A one-dimensional cluster A₃BC with contact forces

The real line holds three bosons A of mass 1, one particle B of mass 9 and a fixed centre C. H = Σpᵢ²/2mᵢ + Σgᵢⱼδ(xᵢ − xⱼ) over ten pairs (ħ = 1), where g(AA) = 1, g(AB) = −1, g(AC) = −2 and g(BC) = −4. Is A₃BC stable, and where is the bottom E of its spectrum?

Decimal bounds, including those on the margin of stability, are rounded outwards (lower ones down, upper ones up). Percentages come from the printed bounds.

A pair of reduced mass μ has the cusp exp(−κ|x|), with κ = −μg: κ(AA) = −1 × 1/2 = −1/2, κ(AB) = 1 × 9/10 = 9/10, κ(AC) = 2 × 1 = 2 and κ(BC) = 4 × 9 = 36. So AB is bound at −½ × 9/10 × 1 = −9/20, AC is bound at −½ × 2 × 2 = −2 and BC is bound at −½ × 36 × 4 = −72.

Share each particle's kinetic energy equally among its attractive pairs (two for A, four for B), which then have reduced masses μ(AB) = 36/19, μ(AC) = 2 and μ(BC) = 36. Dropping the AA repulsion leaves E ≥ −Σμg²/2 = −5754/19 ≥ −302.8422.

Barta: E is at least the least Hψ/ψ of any positive ψ. The product ψ of the ten cusps cancels every δ, and decays in each gap at the rate a = Σκ of the pairs spanning it. With vᵢ = −∂ᵢ ln ψ/mᵢ, the ten orderings up to reflection have
ordering | a | v | Hψ/ψ = −Σ½mv² | probability, rounded to sum to 1
AAABC | 19/10, 24/5, 87/10, 42 | −19/10, −29/10, −39/10, −37/10, 0 | −3761/50 | 0.0771
AAACB | 19/10, 24/5, 87/10, 387/10 | −19/10, −29/10, −39/10, 0, 43/10 | −4841/50 | 0.0836
AABAC | 19/10, 24/5, 399/10, 42 | −19/10, −29/10, −39/10, −21/10, 0 | −3833/50 | 0.0168
AABCA | 19/10, 24/5, 399/10, 19/10 | −19/10, −29/10, −39/10, 0, 19/10 | −3813/50 | 0.3714
AACAB | 19/10, 24/5, 194/5, 387/10 | −19/10, −29/10, 0, 1/10, 43/10 | −4461/50 | 0.0188
AACBA | 19/10, 24/5, 194/5, 19/10 | −19/10, −29/10, 0, 41/10, 19/10 | −4173/50 | 0.3819
ABAAC | 19/10, 194/5, 399/10, 42 | −19/10, −41/10, −11/10, −21/10, 0 | −4013/50 | 0.0021
ABACA | 19/10, 194/5, 399/10, 19/10 | −19/10, −41/10, −11/10, 0, 19/10 | −3993/50 | 0.0459
ACAAB | 19/10, 399/10, 194/5, 387/10 | −19/10, 0, 11/10, 1/10, 43/10 | −4281/50 | 0.0023
BAAAC | 387/10, 194/5, 399/10, 42 | −43/10, −1/10, −11/10, −21/10, 0 | −4301/50 | 0.0001
The least value, in AAACB, proves E ≥ −4841/50 = −96.8200. The probabilities go as 1/Πa, and averaging with their unrounded values gives E ≤ −81.0949.

The v need not be a gradient. Squaring ∂ᵢ + mᵢvᵢ proves E ≥ −max Σ½mv² whenever the separation speeds of two neighbours, before and after their exchange, add up to at least −2g: −2 for AA, 2 for AB, 4 for AC and 8 for BC. The centre C keeps v = 0. The optimum rounds to this, with v reversed and negated in mirror images.
ordering | v | Σ½mv²
AAABC | −1.42, −2.42, −3.42, −3.99, 0 | 81.42505
AAACB | −1.32, −2.32, −3.32, 0, 4.01 | 81.43405
AABAC | −1.74, −2.74, −4.08, −1.51, 0 | 81.31645
AABCA | −1.99, −2.99, −4, 0, 2.49 | 81.55015
AACAB | −1.61, −2.61, 0, 0.68, 4.13 | 81.68935
AACBA | −1.91, −2.91, 0, 4, 2.55 | 81.30935
ABAAC | −2.05, −4.14, −0.8, −1.8, 0 | 81.16945
ABACA | −2.32, −4.1, −1.09, 0, 2.2 | 81.35025
ACAAB | −1.91, 0, 1.39, 0.39, 4.17 | 81.1162
BAAAC | −4.18, −0.09, −1.09, −2.09, 0 | 81.40795
In AACBA, for instance, AA has 2 × (−1) = −2, AC has 2.91 + 1.09 = 4 with ACABA, CB has 4 + 4 = 8 with AABCA and BA has −1.45 + 3.45 = 2 with AACAB. Hence E ≥ −81.68935.

For an upper bound, let the rate in a gap depend freely on the two groups that it separates: a = 2.1 for A–A₂BC, 37.4 for B–A₃C, 42.7 for C–A₃B, 4.9 for A₂–ABC, 38.7 for AB–A₂C, 40.4 for AC–A₂B and 8.2 for BC–A₃.
ordering | probability, rounded to sum to 1 | v | Σ½mv² | contacts Σga
AAABC | 0.0862 | −2.1, −2.8, −3.3, −23/6, 0 | 77.70 | 2.1 + 4.9 − 8.2 − 170.8 = −172
AAACB | 0.0984 | −2.1, −2.8, −3.3, 0, 187/45 | 89.28 | 2.1 + 4.9 − 16.4 − 149.6 = −159
AABAC | 0.0175 | −2.1, −2.8, −71/18, −2.3, 0 | 78.78 | 2.1 − 4.9 − 40.4 − 85.4 = −128.6
AABCA | 0.3558 | −2.1, −2.8, −71/18, 0, 2.1 | 78.34 | 2.1 − 4.9 − 161.6 − 4.2 = −168.6
AACAB | 0.0209 | −2.1, −2.8, 0, 1.3, 187/45 | 84.68 | 2.1 − 9.8 − 77.4 − 37.4 = −122.5
AACBA | 0.3714 | −2.1, −2.8, 0, 61/15, 2.1 | 82.75 | 2.1 − 9.8 − 154.8 − 2.1 = −164.6
ABAAC | 0.0022 | −2.1, −61/15, −1.7, −2.3, 0 | 80.72 | −2.1 − 38.7 + 40.4 − 85.4 = −85.8
ABACA | 0.0450 | −2.1, −61/15, −1.7, 0, 2.1 | 80.28 | −2.1 − 38.7 − 80.8 − 4.2 = −125.8
ACAAB | 0.0025 | −2.1, 0, 1.7, 1.3, 187/45 | 82.20 | −4.2 − 80.8 + 38.7 − 37.4 = −83.7
BAAAC | 0.0001 | −187/45, −1.3, −1.7, −2.3, 0 | 82.64 | −37.4 + 38.7 + 40.4 − 85.4 = −43.7
The unrounded entries give E ≤ −81.2173, and sums of 3, 8 and 24 such functions, with identical particles told apart and then symmetrized, give −81.2395, −81.2800 and −81.2927 (2.5 s).

Against E ≤ −81.2927, relative gaps are 273% for shared kinetic energy, 19% for Barta and 0.16% for the unrounded v, whose bound is −81.4268 (30 ms). Dropping the AA repulsion lowers that to −85.029. Uncertified, the optimum's multipliers (and the trial state) give probability 0.347 (0.366) to AACBA, 0.327 (0.346) to AABCA and 0.129 (0.108) to AAACB, the trial state's three likeliest orderings, while ⟨δ⟩ is 0.93 (1.01) for AA, 2.32 (2.31) for AB, 2.39 (2.39) for AC and 36.09 (36.10) for BC.

The same bound on the fragments gives thresholds of at least −79.4014 for A + A₂BC, at least −76.3428 for A₂ + ABC, −72 for BC + A₃, at least −3.8248 for B + A₃C, at least −3.6388 for AB + A₂C, at least −2.6464 for AC + A₂B and at least −0.7528 for C + A₃B. So A₃BC is stable, by at least 1.8913, or about 2.3% of |E|.